Projector identities for a valence-bond solid on a tree of five sites

H is a sum over bonds i–j of polynomials in x = Sᵢ·Sⱼ (ħ = 1). Enclose its lowest eigenvalue E₀ for
  (a) spins 1/2, 3/2, 1/2, 2, 3/2, with 4x on 1–2, 2–3; 4x³ + 32x² + 68x on 2–4; 2x on 4–5
  (b) spins 1/2, 2, 1/2, 2, 1, with 2x on 1–2, 2–3; x³ + 14x² + 65x on 2–4; x on 4–5
  (c) spins 1/2, 3/2, 1/2, 2, 3/2, with 4x on 1–2, 2–3; 4x³ + 32x² + 71x on 2–4; 2x on 4–5

(a) On a bond of total spin S, x = [S(S+1) − sᵢ(sᵢ+1) − sⱼ(sⱼ+1)]/2, which gives each term's whole spectrum:
bonds | S | x | term
1–2, 2–3 | 1, 2 | −5/4, 3/4 | −5, 3
2–4 | 1/2, 3/2, 5/2, 7/2 | −9/2, −3, −1/2, 3 | −45/2, −24, −53/2, 600
4–5 | 1/2, 3/2, 5/2, 7/2 | −9/2, −3, −1/2, 3 | −9, −6, −1, 6
The least values give E₀ ≥ 2·(−5) − 53/2 − 9 = −91/2 = −45.5.

Following Affleck, Kennedy, Lieb and Tasaki, split each spin s into 2s spins ½, put m singlets on each bond, and symmetrize each site. A bond then has S ≤ sᵢ + sⱼ − m. Expanding this state in coherent states shows that its ⟨x⟩ is (sᵢ + 1)(sⱼ + 1) times the mean of Ωᵢ·Ωⱼ for unit vectors with the weight Π(1 − Ωᵢ·Ωⱼ)ᵐ. On a bond in no loop, that mean is −m/(m + 2). In the valence-bond state,
  1–2, 2–3: m = 1 and S ≤ 1, so x = −5/4 and the term is −5
  2–4: m = 1 and S ≤ 5/2, so (2x + 9)(x + 3)(2x + 1) = 4x³ + 32x² + 69x + 27 vanishes and the term is −27 − x, with ⟨x⟩ = (5/2)·3·(−1/3) = −5/2
  4–5: m = 3 and S ≤ 1/2, so x = −9/2 and the term is −9
This gives ⟨H⟩ = 2·(−5) − 49/2 − 9 = −87/2 = −43.5.

Hence −45.5 ≤ E₀ ≤ −43.5, a gap of 27% of the combined range of the leftover multiples of x (7.5). Numerically (uncertified) E₀ ≈ −43.7800, so the lower bound has 86% of the slack.

(b) The spectra are
bonds | S | x | term
1–2, 2–3 | 3/2, 5/2 | −3/2, 1 | −3, 2
2–4 | 0, 1, 2, 3, 4 | −6, −5, −3, 0, 4 | −102, −100, −96, 0, 548
4–5 | 1, 2, 3 | −3, −1, 2 | −3, −1, 2
The least values give E₀ ≥ 2·(−3) − 102 − 3 = −111.

In the valence-bond state,
  1–2, 2–3: m = 1 and S ≤ 3/2, so x = −3/2 and the term is −3
  2–4: m = 2 and S ≤ 2, so (x + 6)(x + 5)(x + 3) = x³ + 14x² + 63x + 90 vanishes and the term is −90 + 2x, with ⟨x⟩ = 3·3·(−1/2) = −9/2
  4–5: m = 2 and S ≤ 1, so x = −3 and the term is −3
This gives ⟨H⟩ = 2·(−3) − 99 − 3 = −108.

Hence −111 ≤ E₀ ≤ −108, a gap of 15% of the combined range of the leftover multiples of x (20). Numerically E₀ ≈ −108.7463, so the lower bound has 75% of the slack.

(c) The spectra are
bonds | S | x | term
1–2, 2–3 | 1, 2 | −5/4, 3/4 | −5, 3
2–4 | 1/2, 3/2, 5/2, 7/2 | −9/2, −3, −1/2, 3 | −36, −33, −28, 609
4–5 | 1/2, 3/2, 5/2, 7/2 | −9/2, −3, −1/2, 3 | −9, −6, −1, 6
The least values give E₀ ≥ 2·(−5) − 36 − 9 = −55.

In the valence-bond state,
  1–2, 2–3: m = 1 and S ≤ 1, so x = −5/4 and the term is −5
  2–4: m = 1 and S ≤ 5/2, so (2x + 9)(x + 3)(2x + 1) = 4x³ + 32x² + 69x + 27 vanishes and the term is −27 + 2x, with ⟨x⟩ = (5/2)·3·(−1/3) = −5/2
  4–5: m = 3 and S ≤ 1/2, so x = −9/2 and the term is −9
This gives ⟨H⟩ = 2·(−5) − 32 − 9 = −51.

Hence −55 ≤ E₀ ≤ −51, a gap of 27% of the combined range of the leftover multiples of x (15). Numerically E₀ ≈ −51.9661, so the lower bound has 76% of the slack.